Cutting 6-aminofulvene into fragments: lower bounds in the Hubbard model

The molecule is C₆H₇N, with the SMILES NC=C1C=CC=C1. Its seven heavy atoms, numbered in that order, have one π orbital each, and the seven bonds are 1–2–…–7 and 3–7. The Hamiltonian is H = −t Σ hᵢⱼ + Σ εᵢnᵢ + U Σ nᵢ↑nᵢ↓, where hᵢⱼ = Σσ (c†ᵢσ cⱼσ + h.c.) hops along a bond. Here t = 1 and U = 4, so energies are in units of t. The site energy εᵢ is −3.5 on nitrogen 1, and 0 elsewhere.

We bound E₀, the lowest energy of this finite lattice model with eight π electrons, using interacting pieces of at most five atoms.

Bounds are rounded outwards (lower ones down, upper ones up). Gaps and percentages come from the printed numbers.

From above, the best determinant found, which breaks spin symmetry with |n↑ − n↓| up to 0.84, gives −5.742 and a Lanczos vector of spin 0 over 1225 determinants gives E₀ ≤ −6.648, with a hopping energy of −6.41. For a lower bound, put xᵢ = nᵢ − 1 and qᵢ = xᵢ²/2. Since Σxᵢ = 1, the on-site terms equal 4Σqᵢ − 3.5x₁ − 1.5, and any multiple μ(Σxᵢ − 1) can be subtracted. If H is cut into pieces, E₀ is at least the sum of their lowest eigenvalues, each taken over all electron numbers N and spins S (Anderson's bound).

Start with the pentagons with linking pieces. A linking piece is a bond that those rings miss, with its neighbours if that makes at most six. Each term is shared equally among those of the two pieces that contain it. Here μ = 0.6, which leaves a constant of −0.9.

piece | how many | N, S | energy ≥
−(h₁₂ + h₂₃) − 0.5(h₃₄ + h₃₇) + 4(q₁ + q₂) + 2(q₃ + q₄ + q₇) − 4.1x₁ − 0.6x₂ − 0.3(x₃ + x₄ + x₇) | 1 | 6, 1 | −3.649
−0.5(h₃₄ + h₃₇) − (h₄₅ + h₅₆ + h₆₇) + 2(q₃ + q₄ + q₇) + 4(q₅ + q₆) − 0.3(x₃ + x₄ + x₇) − 0.6(x₅ + x₆) | 1 | 6, 0 | −2.645

So E₀ ≥ −0.9 − 3.649 − 2.645 = −7.194. The pieces' ground states disagree: ⟨h₃₄⟩ is 0.62 in {1, 2, 3, 4, 7} but 1.10 in {3, 4, 5, 6, 7} (the symmetry-averaged trial state has 0.62), and ⟨q₄⟩ is 0.032 in {1, 2, 3, 4, 7} but 0.185 in {3, 4, 5, 6, 7} (the trial state has 0.103). Moving a little of a term to the piece where it contributes the higher energy raises the sum.

The next table tunes the shares, then adds a free-electron piece that spans the whole graph (its minimum is −Σ|one-electron levels|), and then lets overlapping pieces trade terms Sᵢ·Sⱼ, xᵢxⱼ and longer hops that cancel in the sum. Each entry has its own tuned μ. A piece that lies inside a larger one is dropped.

pieces | how many | atoms in each | equal | tuned | free piece | trades | gap/hopping energy | seconds
bonds | 7 | 2 | −11.008 | −10.749 | −9.127 | −9.127 | 39% | 0.4
stars (an atom and its neighbours) | 6 | 3–4 | −8.088 | −7.456 | −7.456 | −7.360 | 11% | 0.9
connected triples | 8 | 3 | −8.319 | −7.865 | −7.825 | −7.687 | 16% | 0.7
pentagons with linking pieces | 2 | 5 | −7.103 | −6.713 | −6.713 | −6.702 | 0.84% | 1.4
connected sets of four | 10 | 4 | −8.113 | −7.307 | −7.307 | −6.904 | 4.0% | 1.6
bonds with all their neighbours | 6 | 4–5 | −7.767 | −7.164 | −7.164 | −6.788 | 2.2% | 1.5

For the pentagons with linking pieces, the three steps remove 86%, 0% and 2% of the equal shares' gap.

Here is a whole certificate on the pentagons with linking pieces, with the shares from the column “trades” rounded. Here μ = −0.01, which leaves a constant of −1.51. One piece is left with no terms. A piece's slack is its mean in the trial state less its bound.

piece | copies | N, S | energy ≥ | slack
−(h₁₂ + h₂₃) − 0.38(h₃₄ + h₃₇) − 0.01h₄₇ + 4(q₁ + q₂) + 3.76q₃ + 0.05(q₄ + q₇) − 3.49x₁ + 0.01x₂ − 0.07x₃ − 0.01(x₄ + x₇) + 0.25(x₃x₄ + x₃x₇) − 0.05x₄x₇ + 0.03(S₃·S₄ + S₃·S₇) + 0.05S₄·S₇ | 1 | 4, 0 | −2.858 | 0.035
−0.62(h₃₄ + h₃₇) − (h₄₅ + h₅₆ + h₆₇) + 0.01h₄₇ + 0.24q₃ + 3.95(q₄ + q₇) + 4(q₅ + q₆) + 0.08x₃ + 0.02(x₄ + x₇) + 0.01(x₅ + x₆) − 0.25(x₃x₄ + x₃x₇) + 0.05x₄x₇ − 0.03(S₃·S₄ + S₃·S₇) − 0.05S₄·S₇ | 1 | 5, 1/2 | −2.342 | 0.026

So E₀ ≥ −1.51 − 2.858 − 2.342 = −6.710. The slacks add up to 0.061, which is this certificate's gap up to rounding, and 57% of that lies in the piece on {1, 2, 3, 4, 7}. The best entry in the table of all the cuts gives −6.702 ≤ E₀ ≤ −6.648.